Delsarte–Yudin bounds for 33 particles on the sphere S⁵ with the flat-topped repulsion exp(−r⁴)

N = 33 classical particles lie on the unit sphere in ℝ⁶, and r is the chord between two. The energy E sums exp(−r⁴) over all 528 pairs, and E₀ is its minimum. Particles may coincide.

Bounds are rounded outwards (lower ones down, upper ones up). Gaps and the slack on the trial come from the printed bounds, and shares of the slack are rounded so that they add up.

Write exp(−r⁴) as f(t), with t = x·y = 1 − r²/2. The zonal polynomials of S⁵ are P₁ = t, P₂ = (6t² − 1)/5, P₃ = (8t³ − 3t)/5, P₄ = (80t⁴ − 48t² + 3)/35, P₅ = (24t⁵ − 20t³ + 3t)/7, … By the addition theorem, each structure factor S_k = 1 + (2/33) Σ_pairs P_k(t) is a sum of squares. For h = Σ c_k P_k,
E = 544.5 c₀ − 16.5 h(1) + Σ_pairs (f − h) + 16.5 Σ_(k≥1) c_k S_k,
so E₀ ≥ 544.5 c₀ − 16.5 h(1) if h ≤ f and c₁, c₂, … ≥ 0. Numerically f = 0.125 + 0.411 P₁ + 0.538 P₂ + 0.293 P₃ − 0.0759 P₄ − 0.221 P₅ − 0.125 P₆ + … The negative P₄ term rules out h = f.

Linear programs find h, and interval arithmetic proves h ≤ f. The dual optimum (uncertified) gives a particle w partners at each contact point t, and its first negative S_k shows the least degree worth trying next.
degree | t (w) with w ≥ 0.01 | f(t) | lower bound | next S_k ≤ −0.002 (k ≤ 14) | seconds
1 | −0.031 (32) | 0.014 | 7.5 | S₂ = −5.4 | 0.07
2 | −1 (4.1), 0.113 (27.9) | 1×10⁻⁷, 0.043 | 19.7 | S₃ = −5.0 | 0.1
3 | −0.659 (7.3), 0.116 (23.7), 1 (1) | 2×10⁻⁵, 0.044, 1 | 34.22 | – | 0.08

The best of 300 descents puts the particles on 20 sites, to within r = 0.02: 13 sites holding 2 and 7 sites holding 1. Between sites t runs from −0.764 to 0.343. Its S_k start 0.030, 0.034, 0.15, 1.9, 3.5, 1.5. Its verified energy gives 34.22 ≤ E₀ ≤ 36.48. Random positions average 66.13, so the correlation energy (the amount that the upper bound saves) is 29.65. Relative to the correlation energy, the gap is 98% at degree 1, 57% at 2 and 7.6% at 3.

A short certificate is exactly
h = 0.0929 + 0.312 P₁ + 0.39 P₂ + 0.205 P₃,
with h ≤ f proved on 10 subintervals. It has h(1) = 0.9999 against f(1) = 1, so E₀ ≥ 34.08. Its slack on the trial is 2.40. From unrounded values, the S_k supply 37.4% of that, including S₁ (6.5%), S₂ (9.1%) and S₃ (21.8%). The table shares out the rest, assigning the trial's pairs to the nearest local minimum of f − h.
t | P₁, P₂, P₃ | f | h | pairs | share of slack
−0.661 | −0.661, 0.324, −0.065 | 2×10⁻⁵ | −0.0003 | 158 | 18.4%
0.117 | 0.117, −0.184, −0.068 | 0.0442 | 0.0439 | 357 | 44.2%
1 | 1, 1, 1 | 1.0000 | 0.9999 | 13 | under 0.1%

The same h gives E₀ ≥ 0.04645N² − 0.49995N for every N.
N | lower | trial's sites × occupancy | upper
31 | 29.14 | 11×2 + 9×1 | 31.54
32 | 31.56 | 12×2 + 8×1 | 33.99
33 | 34.08 | 13×2 + 7×1 | 36.48
34 | 36.69 | 14×2 + 6×1 | 39.12
35 | 39.40 | 15×2 + 5×1 | 41.79

Must particles come close? If all pairs have r ≥ r₀, h ≤ f is only needed there, and degree 14 gives E ≥ 34.92 for r₀ = 0.2, E ≥ 35.73 for r₀ = 0.3 and E ≥ 36.74 for r₀ = 0.4. The last exceeds the upper bound, so every ground state has a pair with r < 0.4.